Closing an energy window from both sides: one C–C σ bond and two C–N π bonds of glycolonitrile with its C2–C3 bond stretched to 2.85 Å

Glycolonitrile (C₂H₃NO, SMILES OCC#N, with its heavy atoms numbered from the left), with its C2–C3 bond stretched from 1.45 to 2.85 Å. Bond lengths in Å: C3–N 1.14. We keep 6 electrons in 6 localized RHF/6-31G orbitals, and freeze the other 24. Filled in the mean field: 1 = σ(C2–C3), 2 = π(C3–N), 3 = π′(C3–N). Empty: 4 = σ*(C2–C3), 5 = π*(C3–N), 6 = π*′(C3–N).

H = Σ h_pq E_pq + ½ Σ (pq|rs)(E_pq E_rs − δ_qr E_ps), where E_pq = a_p†a_q + b_p†b_q, and a and b annihilate up and down electrons. Our bounds are for this finite model, defined by these rounded integrals, with h_pq = h_qp, (pq|rs) = (qp|rs) = (rs|pq) and all others zero. All energies are in millihartree.
h11 = −2330, h22 = −2537, h33 = −2537, h44 = −1357, h55 = −2227, h66 = −2227, h12 = 1, h14 = 415, h15 = 1, h24 = −1, h25 = −57, h36 = −58, h45 = 1, h46 = 2
(11|11) = 516, (11|22) = 351, (11|33) = 351, (11|44) = 338, (11|55) = 402, (11|66) = 403, (22|22) = 519, (22|33) = 477, (22|44) = 205, (22|55) = 522, (22|66) = 484, (33|33) = 519, (33|44) = 205, (33|55) = 484, (33|66) = 522, (44|44) = 509, (44|55) = 226, (44|66) = 227, (55|55) = 554, (55|66) = 511, (66|66) = 554
(12|12) = 25, (13|13) = 25, (14|14) = 93, (15|15) = 46, (16|16) = 46, (23|23) = 21, (24|24) = 5, (25|25) = 157, (26|26) = 15, (34|34) = 5, (35|35) = 15, (36|36) = 157, (45|45) = 9, (46|46) = 9, (56|56) = 22
(11|14) = −97, (11|15) = −1, (11|25) = 106, (11|36) = 106, (22|12) = 1, (22|14) = −84, (22|25) = −45, (22|36) = −39, (33|14) = −84, (33|25) = −40, (33|36) = −46, (44|12) = −1, (44|14) = 73, (44|15) = −1, (44|25) = 44, (44|36) = 44, (55|12) = 1, (55|14) = −103, (55|15) = 1, (55|25) = −18, (55|36) = −17, (66|12) = 1, (66|14) = −103, (66|25) = −17, (66|36) = −17
(12|14) = −1, (12|15) = 33, (12|24) = −10, (12|45) = −14, (13|16) = 33, (13|34) = −10, (13|46) = −14, (14|25) = −35, (14|36) = −35, (15|24) = −13, (15|25) = 1, (15|45) = −20, (16|34) = −13, (16|46) = −20, (23|26) = −3, (23|35) = −3, (23|56) = 19, (24|45) = 6, (25|36) = 126, (26|35) = 15, (34|46) = 6

We want a narrow window on the energy E of the lowest singlet. Is the lower bound or the trial state more at fault? The variational 2-RDM (two-electron reduced density matrix) lower bound, or bootstrap, is a semidefinite program. Its unknowns are the one- and two-body moments (expectation values), and it minimizes ⟨H⟩ under conditions that the true state meets. The moments that it finds, the minimizer, need not be those of any state. They can be taken real, and averaged over spin rotations. We start with the sum rules ⟨N⟩ = 6, ⟨E_pq N⟩ = 6⟨E_pq⟩ and ⟨S²⟩ = 0, and with ⟨O†O⟩ ≥ 0 for every O that removes two electrons (the P condition), adds two (Q) or moves one (G). At each step we try further conditions, going on to larger ones, up to a limit, if none gains much. We shortlist them by their results, and from that list keep the cheapest that gains at least three quarters as much as the best. We then try some larger trial states, and take the smallest that would gain more than that condition did. As if full CI were out of reach, we allow at most 148 coefficients.

For orbital 1, say, n1 = E11, m1 = 2 − n1, S1 is its spin, and z1, s1 and d1 project on zero, single and double occupation. A configuration lists the number of electrons in each orbital. The upper bound comes from a cheap configuration-interaction (CI) trial state, here CI in the configurations 222000, 211011, 202020, 220002, 022200, 112110 and 121101, at −8770.519. Its main configurations, with their weights rounded down, are 222000 93.1%, 211011 1.9%, 202020 1.6%, 220002 1.6%, 022200 0.89%, 112110 0.35%. We start from the minimizer's likeliest configuration, and add others, now and later, in order of their gains in perturbation theory. Numbers are computed in floating point unless they are called proved. Proved bounds are rounded outwards. Unproved energies and gains can be off by 1 in their last digit, as we round them so that they add up. Working uses the printed numbers, an expectation value given without working uses the unrounded moments, and a 0 may be a small number rounded.

Step 1. P, Q and G give −8795.882, which leaves a gap of 25.363. We show a few of the moments, rounded, in units of 10⁻⁴. We mostly pick ones that differ a lot from the trial state's, or that a test below depends on.
moment | meaning | trial state | minimizer
d5 | π*(C3–N) doubly occupied | 165 | 290
m1 | holes in σ(C2–C3) | 248 | 892
n4 | electrons in σ*(C2–C3) | 248 | 944
m1n4 | holes in σ(C2–C3) times electrons in σ*(C2–C3) | 427 | 1495
m1n5 | holes in σ(C2–C3) times electrons in π*(C3–N) | 35 | 709
S3·S5 | spin correlation of π′(C3–N) and π*(C3–N) | 44 | 77
E52E63 | electrons from π(C3–N) to π*(C3–N) and from π′(C3–N) to π*′(C3–N) | −2553 | −3365
Against the trial state, the minimizer changes the terms of H that move no electrons by +46.95. Among the others, it saves most on moving two electrons from π(C3–N) and π′(C3–N) to π*(C3–N) and π*′(C3–N) (−19.87), then an electron from σ(C2–C3) to σ*(C2–C3) (−13.27), then a pair from σ(C2–C3) to σ*(C2–C3) (−10.24).
With K = n4 + n5 + n6 electrons excited, ⟨K(K − 1)⟩/⟨K⟩ would be 1 for double excitations alone. It is 1.00 in the trial state and 1.96 in the minimizer, whose excitations come in larger bunches.

Erdahl's T1 condition is ⟨O†O + OO†⟩ ≥ 0 for any sum O of products of three annihilators. The three-body terms cancel. T2 is like T1, but for products of a creator followed by two annihilators. The negative eigenvalues of the whole T1 matrix, over spin orbitals, add up to −3580 in those units, with most weight on products of the orbitals 145 (8%), 146 (8%), 236 (6%) and 235 (6%). Those of T2 add up to −17920, led by 1†14 (3%), 2†14 (3%), 3†14 (3%) and 5†25 (2%).

To find the numbered tests, we scan thousands of simple inequalities at the minimizer, and pick a few that it breaks, favouring short ones with a large estimated gain.

(1) An odd number of electrons in σ(C2–C3), σ*(C2–C3) and π*(C3–N) leaves a net spin. With Y = m1 − n4 − n5 + 1 and T = S1 + S4 + S5, Y + 2Tz is odd, so its square is at least 1, and averaging over rotations gives 3Y² + 4T² ≥ 3.
⟨Y²⟩ = ⟨1 + 3 m1 − n4 − n5 + 2 z1 + 2 d4 + 2 d5 − 2 m1n4 − 2 m1n5 + 2 n4n5⟩ = 10000 + 3(892) − 944 − 828 + 2(337) + 2(264) + 2(290) − 2(1495) − 2(709) + 2(606) = 9490
⟨T²⟩ = ⟨¾ s1 + ¾ s4 + ¾ s5 + 2 S1·S4 + 2 S1·S5 + 2 S4·S5⟩ = ¾(217) + ¾(416) + ¾(248) + 2(−160) + 2(53) + 2(−80) ≈ 287
⟨3Y² + 4T² − 3⟩ = 3(9490) + 4(287) − 30000 = −382, which is impossible. The trial state gives 209. Mixing in 382/591 ≈ 65% of the trial state would repair it, so alone it can close at most that much of the gap.

(2) The spin of π′(C3–N) can couple to π*(C3–N) only while that holds one electron, and S3·S5 is −¾ in a singlet and ¼ in a triplet. So S3·S5 ≤ ¼ s5.
⟨¼ s5 − S3·S5⟩ = ¼(248) − 77 = −15, which is impossible. The trial state gives 14.7.

T2′ extends T2 by letting each of its two squares add its own single annihilators, on any of the same orbitals, to O. Braces limit O to some orbitals. Three sets in braces give the orbitals for each of O's three factors. Doublet or quartet limits O to that spin. We can ask that a few orbitals have a positive reduced density matrix, with only the electron numbers and spins that the other orbitals can complete. Its higher moments are new unknowns, shared with any other condition on those orbitals.
A condition's cost is its number of Lagrange multipliers: one for an equation or inequality, and r(r + 1)/2 for each spin block with r rows, which makes 2034 for P, Q and G. Its least eigenvalue is that of its matrix at the current minimizer, in the moments' units, with a row for each distinct product of operators. Its gain is the rise in the bound when we add it and solve again. A density matrix has a row for each allowed state. Higher moments are chosen to make the least eigenvalue as large as possible, even where kept conditions share them.
To search for good orbitals for a type of condition, we estimate the gains of many choices, solve with up to three of the most promising, and list the best. Other candidates may just take the orbitals of a numbered test. In all we solve with 11 conditions, and list 6.
condition | cost | least eigenvalue | gain
(1) alone | 1 | – | 0.056
density matrix of {3,5} | 15 | −7.6 | 0.015
(2) for every choice of orbitals | 30 | – | 0.030
T2 on {1,4} | 39 | −9.6 | 0.013
quartet T2 on {1,2,5}†{1,4}{2,4} | 45 | −82 | 0.430
T2′ on {1}†{1}{2,5} | 58 | −45 | 0.064
We keep quartet T2 on {1,2,5}†{1,4}{2,4}, and the gap falls to 24.933.

We can also lower the upper bound. The trial state has 10 coefficients, one for each spin-adapted configuration, and we try some with more.
trial state | coefficients | fall in energy
the same CI with 200022 and 122100 added | 12 | 5.006
the same CI with 200022, 122100, 022002, 022020, 011211, 002220, 020202 and 101121 added | 20 | 9.755
CISDT (up to three electrons moved from 222000) | 120 | 6.787
multireference CISD (up to two electrons moved from 222000, 211011 or 202020) | 137 | 11.680
We move to the same CI with 200022 and 122100 added, at −8775.525, and the gap falls to 19.927.

Step 2.
moment | meaning | trial state | minimizer
m1 | holes in σ(C2–C3) | 390 | 890
n4 | electrons in σ*(C2–C3) | 390 | 929
m1n4 | holes in σ(C2–C3) times electrons in σ*(C2–C3) | 642 | 1463
m2n5 | holes in π(C3–N) times electrons in π*(C3–N) | 1017 | 1341
E52E63 | electrons from π(C3–N) to π*(C3–N) and from π′(C3–N) to π*′(C3–N) | −2717 | −3330
⟨K(K − 1)⟩/⟨K⟩ is 1.87, against 1.04 in the trial state.

The negative eigenvalues of T1 add up to −3199, led by 146 (9%), 235 (7%), 144 (6%) and 236 (5%). Those of T2 add up to −16081, led by 3†14 (4%), 1†14 (3%), 4†36 (3%) and 6†36 (3%).

(3) This tests the spins and occupations of π(C3–N), π*(C3–N) and π*′(C3–N) with the T2 operators u = E62a5 and v = E65a2, writing (u,v) for ⟨u†v + vu†⟩.
(u,u) = ⟨n5 − ½ m2n5 + ½ m2n6 − ½ n5n6 − 2 S2·S6⟩ = 818 − ½(1341) + ½(367) − ½(481) − 2(75) = −59.5, which is already impossible
(v,v) = ⟨n5 − ½ m2n5 + ½ m2n6 − ½ n5n6 − 2 S5·S6⟩ = 818 − ½(1341) + ½(367) − ½(481) − 2(−77) = 244.5
(u,v) = ⟨−½ n5 + ¼ m2n5 − ¼ m2n6 + ¼ n5n6 − S2·S5 + S2·S6 + S5·S6⟩ = −½(818) + ¼(1341) − ¼(367) + ¼(481) − (−169) + 75 + (−77) ≈ 122
For O = 3u − v, (O,O) = 9(−59.5) + 244.5 − 6(122) = −1023, which is impossible. The trial state gives 297.

(4) An odd number of electrons in σ(C2–C3), π′(C3–N) and σ*(C2–C3) leaves a net spin. With Y = m1 − m3 − n4 + 1 and T = S1 + S3 + S4, Y + 2Tz is odd, so 3Y² + 4T² ≥ 3.
⟨Y²⟩ = ⟨1 + 3 m1 − m3 − n4 + 2 z1 + 2 z3 + 2 d4 − 2 m1m3 − 2 m1n4 + 2 m3n4⟩ = 10000 + 3(890) − 864 − 929 + 2(329) + 2(246) + 2(253) − 2(761) − 2(1463) + 2(621) = 9327
⟨T²⟩ = ⟨¾ s1 + ¾ s3 + ¾ s4 + 2 S1·S3 + 2 S1·S4 + 2 S3·S4⟩ = ¾(231) + ¾(371) + ¾(422) + 2(−85) + 2(−134) + 2(−23) = 284
⟨3Y² + 4T² − 3⟩ = 3(9327) + 4(284) − 30000 = −883, which is impossible. The trial state gives 251. So alone it can close at most 883/1134 ≈ 78% of the gap.

We solve with 15 conditions, and list 8.
condition | cost | least eigenvalue | gain
(4) alone | 1 | – | 0.124
T2 on {1,2} | 39 | 86 | 0.000
T2′ on {1}†{1}{2,5} | 58 | −1.3 | 0.000
density matrix of {1,3,4} | 105 | −14 | 1.572
density matrix of {2,5,6} | 105 | −3.9 | 0.512
T2′ on {1,3}†{4}{1,3} | 115 | −63 | 0.267
T1 on {1,3}{1,4,6}{3,4,6} | 181 | −154 | 2.997
quartet T2 on {1,3,4,6} | 300 | −154 | 2.380
We keep T1 on {1,3}{1,4,6}{3,4,6}, and the gap falls to 16.930.

trial state | coefficients | fall in energy
the same CI with 022002 and 022020 added | 14 | 2.243
the same CI with 022002, 022020, 011211 and 002220 added | 17 | 3.722
CI with at most two singly occupied orbitals | 110 | −24.749
multireference CISD (up to two electrons moved from 222000, 211011 or 202020) | 137 | 6.674
We move to the same CI with 022002, 022020, 011211 and 002220 added, at −8779.247, and the gap falls to 13.208.

Step 3.
moment | meaning | trial state | minimizer
d5 | π*(C3–N) doubly occupied | 202 | 274
m1 | holes in σ(C2–C3) | 472 | 824
n4 | electrons in σ*(C2–C3) | 439 | 825
E23E65 | electrons from π′(C3–N) to π(C3–N) and from π*(C3–N) to π*′(C3–N) | −635 | −820
E52E63 | electrons from π(C3–N) to π*(C3–N) and from π′(C3–N) to π*′(C3–N) | −2777 | −3199
Against the trial state, the minimizer changes the terms of H that move no electrons by +27.96. Among the others, it saves most on moving two electrons from π(C3–N) and π′(C3–N) to π*(C3–N) and π*′(C3–N) (−10.22), then an electron from σ(C2–C3) to σ*(C2–C3) (−7.51), then a pair from σ(C2–C3) to σ*(C2–C3) (−5.10).
⟨K(K − 1)⟩/⟨K⟩ is 1.46, against 1.08 in the trial state.

The negative eigenvalues of T1 add up to −1631, led by 125 (10%), 235 (8%), 145 (7%) and 124 (7%). Those of T2 add up to −7890, led by 5†25 (4%), 1†14 (4%), 4†25 (3%) and 5†14 (3%).

(5) This tests the amplitude for moving two electrons from π′(C3–N) and π*(C3–N) to π(C3–N) and π*′(C3–N) with the T2 operators u = E65a1, v = E32a1 and w = E56a1.
(u,u) = ⟨n5 − ½ m1n5 + ½ m1n6 − ½ n5n6 − 2 S5·S6⟩ = 815 − ½(525) + ½(255) − ½(374) − 2(−81) = 655
(v,v) = ⟨m3 + ½ m1m2 − ½ m1m3 − ½ m2m3 − 2 S2·S3⟩ = 817 + ½(398) − ½(273) − ½(311) − 2(−97) = 918
(w,w) = ⟨n6 + ½ m1n5 − ½ m1n6 − ½ n5n6 − 2 S5·S6⟩ = 817 + ½(525) − ½(255) − ½(374) − 2(−81) = 927
(u,v) = ⟨E23E65⟩ = −820
(u,w) = ⟨E65²⟩ = 211
(v,w) = ⟨E32E65⟩ = −160
For O = 7u + 6v − w, (O,O) = 49(655) + 36(918) + 927 + 84(−820) − 14(211) − 12(−160) = −3844, which is impossible. The trial state gives 2740.

(6) W = 3 S2·S5 − 5 S3·S5 vanishes unless π*(C3–N) has an unpaired electron. If only orbital 2 has one too, W ≥ −9/4, and if only 3 has, W ≥ −5/4. If both have, W is −½ in the quartet and −3 or 4 in the doublets. So W ≥ −3 s5.
⟨3 s5 + 3 S2·S5 − 5 S3·S5⟩ = 3(266) + 3(−171) − 5(83) = −130, which is impossible. The trial state gives 130.

We solve with 24 conditions, and list 9. From a long list like this one we also drop some at random, but never the best of all.
condition | cost | least eigenvalue | gain
(5) with any coefficients | 6 | −47 | 0.193
density matrix of {2,3,5} | 105 | −2.7 | 0.186
(6) for every choice of orbitals | 120 | – | 0.086
quartet T2 on {1,2,5}†{1,4,5}{2,4,5} | 171 | −64 | 1.401
T2 on {3,5,6}†{1}{2,5,6} | 216 | −30 | 0.332
quartet T2 on {1,3,4,6} | 300 | −29 | 0.430
density matrix of {1,2,4,5} | 860 | −3.4 | 3.472
T1 on {1,2,4,5,6} | 875 | −92 | 3.193
T2 on {1,2,4,5}†{1,2,4}{2,4,5} | 1896 | −123 | 2.502
We keep the density matrix of {1,2,4,5}, and the gap falls to 9.736.

trial state | coefficients | fall in energy
CI with no singly occupied orbital (DOCI) | 20 | −30.958
the same CI with 020202, 110112, 101121 and 111111 added | 27 | 1.979
the same CI with 020202, 110112, 101121, 111111, 102120, 221001, 212010 and 120102 added | 31 | 3.194
multireference CISD (up to two electrons moved from 222000, 211011 or 202020) | 137 | 2.952
The condition gained more, so the trial state stays.

Step 4.
moment | meaning | trial state | minimizer
m1 | holes in σ(C2–C3) | 472 | 751
n4 | electrons in σ*(C2–C3) | 439 | 719
m1m3 | holes in σ(C2–C3) times holes in π′(C3–N) | 51 | 240
E23E65 | electrons from π′(C3–N) to π(C3–N) and from π*(C3–N) to π*′(C3–N) | −635 | −829
E52E63 | electrons from π(C3–N) to π*(C3–N) and from π′(C3–N) to π*′(C3–N) | −2777 | −3111

The negative eigenvalues of T1 add up to −471, led by 356 (10%), 346 (8%), 236 (8%) and 125 (8%). Those of T2 add up to −2270, led by 6†36 (5%), 1†36 (5%), 3†36 (4%) and 3†14 (3%).

(7) This tests the amplitude for moving two electrons from π′(C3–N) and π*(C3–N) to π(C3–N) and π*′(C3–N) with the T2 operators u = E32a1, v = E65a1 and w = E13a2.
(u,u) = ⟨m3 + ½ m1m2 − ½ m1m3 − ½ m2m3 − 2 S2·S3⟩ = 776 + ½(124) − ½(240) − ½(307) − 2(−105) = 774.5
(v,v) = ⟨n5 − ½ m1n5 + ½ m1n6 − ½ n5n6 − 2 S5·S6⟩ = 814 − ½(213) + ½(234) − ½(355) − 2(−95) = 837
(w,w) = ⟨m1 − ½ m1m2 − ½ m1m3 + ½ m2m3 − 2 S1·S3⟩ = 751 − ½(124) − ½(240) + ½(307) − 2(−60) = 842.5
(u,v) = ⟨E23E65⟩ = −829
(u,w) = ⟨−½ E31²⟩ = −½(130) = −65
(v,w) = 0
For O = 14u + 13v + w, (O,O) = 196(774.5) + 169(837) + 842.5 + 364(−829) + 28(−65) + 26(0) = −9478.5, which is impossible. The trial state gives 6508.

We solve with 23 conditions, and list 9.
condition | cost | least eigenvalue | gain
(7) with any coefficients | 6 | −27 | 0.156
T2 on {1,3,6}†{1,3}{2,5} | 378 | −17 | 0.231
T2′ on {2,5,6}†{5,6}{3,5,6} | 573 | −23 | 0.327
density matrix of {1,3,4,6} | 860 | −0.87 | 0.949
T1 on {1,2,4,5,6} | 875 | −7.9 | 0.208
all of T1 | 2695 | −29 | 1.546
quartet T2 | 4095 | −29 | 1.423
T2 on {1,2,3,4,6} | 9150 | −32 | 0.870
T2 on {1,3,4,6}†{1,2,3,6}{1,2,3,4,5,6} | 9852 | −30 | 1.223
The last addition has cut the gain of T1 on {1,2,4,5,6} from 3.193 to 0.208. We keep all of T1, and the gap falls to 8.190.

trial state | coefficients | fall in energy
the same CI with 020202, 110112, 101121 and 111111 added | 27 | 1.979
the same CI with 020202, 110112, 101121, 111111, 102120, 221001, 212010 and 120102 added | 31 | 3.194
multireference CISD (up to two electrons moved from 222000 or 211011) | 129 | 2.063
multireference CISD (up to two electrons moved from 222000, 211011 or 202020) | 137 | 2.952
We move to the same CI with 020202, 110112, 101121 and 111111 added, at −8781.226, and the gap falls to 6.211.

We stop here, at our limit of four steps.

These four additions cost 3781. Leaving out each addition in turn would lose 0.000, 0.000, 0.200 and 1.546. So T1 on {1,3}{1,4,6}{3,4,6}, for one, could now be dropped. For comparison, with the last trial state, P, Q and G would leave 6.411 with all of T1 at a cost of 2695, or 3.767 with all of T2′ at a cost of 30201.

For the conditions that we kept, the Lagrange multipliers write H as a constant plus terms with nonnegative expectation values (a sum-of-squares certificate, too long to print). Rounding them and the trial state, checking in exact arithmetic and rounding the result outwards proves −8787.438 ≤ E ≤ −8781.226.
Evaluating the certificate in the trial state shows where the remaining gap is, rounded so as to add up: 0.153 in P, 0.606 in Q, 3.828 in G, 0.566 in the density matrix of {1,2,4,5} and 1.058 in all of T1. The other conditions have under 0.001 each. Full CI, which is affordable here, gives −8784.032, so 2.806 of the gap is the trial state's own error.